Temple and Schur bounds for Cu₄ as a centred triangle

All 4 sites are Cu²⁺ (s = 1/2). H = Σ J Sᵢ·Sⱼ over 6 bonds (model values, cm⁻¹):
J = 22 on 1–2
J = 20 on 1–4
J = 16 on 1–3
J = −10 on 2–4, 3–4
J = −8 on 2–3
Bound E(S), the lowest energy of total spin S, and find the ground state's spin.

Bounds are rounded outwards (lower ones down, upper ones up), and the squared elements w and the terms of Schur's sum are rounded up. Errors and differences come from the printed numbers.

With S(…) summing spins, H is H₀ = −8 S₂·S₃ − 10 S(2,3)·S₄ + 20 S₁·S(2,3,4) plus V = 2 S₁·S₂ − 4 S₁·S₃. If S(2,3) and S(2,3,4) have spins a and b, H₀ has Kambe's levels ε = a(a+1) − 15 b(b+1) + 10 S(S+1) + 2.25. Piece by piece,
  2 S₁·S₂ ≥ −2×(1/2)×(1/2 + 1) = −1.5
  −4 S₁·S₃ ≥ −4×(1/2)×(1/2) = −1
So V ≥ −1.5 − 1 = −2.5.

By Weyl, a sector's nth level is at least its nth ε − 2.5; ρ is this bound for n = 2. Its first Kambe state has ⟨H⟩ = η ≥ E, where each bond of V adds J × projection factors × the dot product of the groups it joins. V's squared elements w to other states follow from 6j symbols, and only nonzero ones are listed. Temple gives E ≥ η − Σw/(ρ − η) if η < ρ. The Schur complement gives E ≥ L if L < ρ and Σ w/(ε − 2.5 − L) ≤ η − L.

S = 1, 3 multiplets: (a, b) = (1, 3/2) at ε = −32, (0, 1/2) at 11, (1, 1/2) at 13.
  η = −32 + 2×(1/3)×(−5/4) − 4×(1/3)×(−5/4) = −187/6, between −31.1667 and −31.1666, and ρ = 8.5.
  To (0, 1/2) at 11: w = (2 + 4)²×1/6 = 6
  To (1, 1/2) at 13: w = (2 − 4)²×1/18 < 0.2223
  Temple: E ≥ −31.1667 − 6.2223/39.6666 ≥ −31.324.
  Schur: L = −31.323 works, as 6/39.823 + 0.2223/41.823 ≤ 0.1507 + 0.0054 = 0.1561 ≤ 0.1563.

S = 0, 2 multiplets: (a, b) = (0, 1/2) at ε = −9, (1, 1/2) at −7.
  η = −9 + 0 + 0 = −9, and ρ = −9.5.
  To (1, 1/2) at −7: w = (2 + 4)²×3/16 = 6.75
  Temple fails, as η ≥ ρ.
  Schur: L = −11.861 works, as 6.75/2.361 ≤ 2.859 ≤ 2.861. Weyl's −11.5 is better.

Diagonalization certifies −31.31251 ≤ E(1) ≤ −31.31250. Errors from that upper end, relative to η − E ≈ −31.1666 + 31.3125 = 0.1459, with Schur and Ritz keeping the lowest Kambe states exactly:
  Weyl: ≥ −34.5 (2185%)
  Temple: ≥ −31.324 (7.9%)
  1 state: ≥ −31.323 (7.2%), ≤ −31.1666 (100%)
  2 states: ≥ −31.31272 (0.15%), ≤ −31.3084 (2.8%)

For other spins Weyl gives E(2) ≥ 5.5 from (1, 3/2). So S = 1 is lowest, by between −11.5 + 31.3125 = 19.8125 and −9 + 31.31251 = 22.31251 cm⁻¹.